Testing a local energy checked on a grid for a well with exponential walls

(a) A particle on the line has H = −d²/dx² + V with V = e^(−4x) + (1/4)e^(2x) (ħ²/2m = 1). E₀ is its lowest energy. Put y = e^(−x) > 0, so that y′ = −y and V = y⁴ + 1/(4y²). Let C be the least value of Hξ/ξ at y = 1/2, 1, 3/2 and 2, where ξ > 0 has −ξ′/ξ = 3/2 − 11y/4. Prove or refute the claim E₀ ≥ C.
(b) As in (a), with V = e^(−4x) + 4e^(2x) (which becomes y⁴ + 4/y²) and −ξ′/ξ = 5 − 9y/2.

Bounds are rounded outwards (lower ones down, upper ones up), and in the proof C is rounded towards E₀. Gaps and percentages come from the rounded numbers as printed.

(a) The local energy is y⁴ + 1/(4y²) + 11y/4 − (121y²/16 − 33y/4 + 9/4) = y⁴ − 121y²/16 + 11y − 9/4 + 1/(4y²), with the values
  y = 1/2: 1/16 − 121/64 + 11/2 − 9/4 + 1 = 155/64
  y = 1: 1 − 121/16 + 11 − 9/4 + 1/4 = 39/16
  y = 3/2: 81/16 − 1089/64 + 33/2 − 9/4 + 1/9 = 1387/576
  y = 2: 16 − 121/4 + 22 − 9/4 + 1/16 = 89/16
so C = 1387/576 < 2.41. But at y = 4/3 it is 256/81 − 121/9 + 44/3 − 9/4 + 9/64 = 11785/5184, which is lower, so Barta's inequality with ξ does not give C.

For real W(x), integrating ‖ψ′ + Wψ‖² by parts gives H = A†A + U, with A = d/dx + W and U = V + W′ − W². As A†A ≥ 0, E₀ ≥ inf U, and a number lies under U if the difference can be written with no negative term. With W = ky² + by + a/y, U = (1 − k²)y⁴ − 2bky³ − (b² + 2k)y² − (2ak + b)y − 2ab + a/y + (1/4 − a²)/y², and inf U is largest near a = 0.500, b = −0.918 and k = −0.755. For W = −2y²/3 − y + 1/(2y),
  W′ = 4y²/3 + y + 1/(2y) and W² = 4y⁴/9 + 4y³/3 + y² − 2y/3 − 1 + 1/(4y²)
  U = 5y⁴/9 − 4y³/3 + y²/3 + 5y/3 + 1 + 1/(2y)
  y(U − 8/3) = 5y⁵/9 − 4y⁴/3 + y³/3 + 5y²/3 − 5y/3 + 1/2 = (y − 1)²[(5/9)y(y − 1)² + (8/9)(y − 3/4)² + y/9] + y²/18 ≥ 0
so E₀ ≥ 8/3 > 2.66. That exceeds C, so the claim is true here.

Upper bound. The mean energy of any trial state is at least E₀. Take ψ = φ = y^(5/2) e^(−7y/2), so that ψ′/φ = 7y/2 − 5/2. Averaging over the normalized φ², ⟨yⁿ⁺¹⟩/⟨yⁿ⟩ = (n + 5)/7, so ⟨1/y²⟩ = 49/12, ⟨y⟩ = 5/7, ⟨y²⟩ = 30/49 and ⟨y⁴⟩ = 240/343. Then
  kinetic = ⟨49y²/4 − 35y/2 + 25/4⟩ = 15/2 − 25/2 + 25/4 = 5/4
  potential = ⟨y⁴ + 1/(4y²)⟩ = 240/343 + 49/48 = 28327/16464
and E₀ ≤ 5/4 + 28327/16464 = 48907/16464 < 2.98.

So 2.66 ≤ E₀ ≤ 2.98, a gap of 15% of the zero-point energy (2.11). Numerically (uncertified) E₀ ≈ 2.859. On the same scale the lower bound misses it by 9.4%, and the upper by 5.7%. C ≈ 2.408 lies below the numerical E₀ by 21% of that scale.

(b) The local energy is y⁴ + 4/y² + 9y/2 − (81y²/4 − 45y + 25) = y⁴ − 81y²/4 + 99y/2 − 25 + 4/y², with the values
  y = 1/2: 1/16 − 81/16 + 99/4 − 25 + 16 = 43/4
  y = 1: 1 − 81/4 + 99/2 − 25 + 4 = 37/4
  y = 3/2: 81/16 − 729/16 + 297/4 − 25 + 16/9 = 379/36
  y = 2: 16 − 81 + 99 − 25 + 1 = 10
so C = 37/4 = 9.25. But at y = 2/3 it is 16/81 − 9 + 33 − 25 + 9 = 664/81, which is lower, so Barta's inequality with ξ does not give C.

With W = ky² + by + a/y, U = (1 − k²)y⁴ − 2bky³ − (b² + 2k)y² − (2ak + b)y − 2ab + a/y + (4 − a²)/y², and inf U is largest near a = 2.00, b = −1.02 and k = −0.758. For W = −37y²/50 − 26y/25 + 2/y,
  W′ = 37y²/25 + 26y/25 + 2/y and W² = 1369y⁴/2500 + 962y³/625 + 676y²/625 − 74y/25 − 104/25 + 4/y²
  U = 1131y⁴/2500 − 962y³/625 + 249y²/625 + 4y + 104/25 + 2/y
  y(U − 473/50) = 1131y⁵/2500 − 962y⁴/625 + 249y³/625 + 4y² − 53y/10 + 2 = (y − 1)²[(y − 3/2)²(1131y/2500 + 2989/5000) + (1/8)(y − 9/4)² + 19y/1250 + 7/640] + y/2500 + 7/625 ≥ 0
so E₀ ≥ 473/50 = 9.46. That exceeds C, so the claim is true here.

Upper bound. Take ψ = φ = y^(11/2) e^(−5y), so that ψ′/φ = 5y − 11/2. Averaging over the normalized φ², ⟨yⁿ⁺¹⟩/⟨yⁿ⟩ = (n + 11)/10, so ⟨1/y²⟩ = 10/9, ⟨y⟩ = 11/10, ⟨y²⟩ = 33/25 and ⟨y⁴⟩ = 3003/1250. Then
  kinetic = ⟨25y² − 55y + 121/4⟩ = 33 − 121/2 + 121/4 = 11/4
  potential = ⟨y⁴ + 4/y²⟩ = 3003/1250 + 40/9 = 77027/11250
and E₀ ≤ 11/4 + 77027/11250 < 9.597.

So 9.460 ≤ E₀ ≤ 9.597, a gap of 2.9% of the zero-point energy (4.78). Numerically (uncertified) E₀ ≈ 9.5372. On the same scale the lower bound misses it by 1.6%, and the upper by 1.3%. C = 9.25 lies below the numerical E₀ by 6.0% of that scale.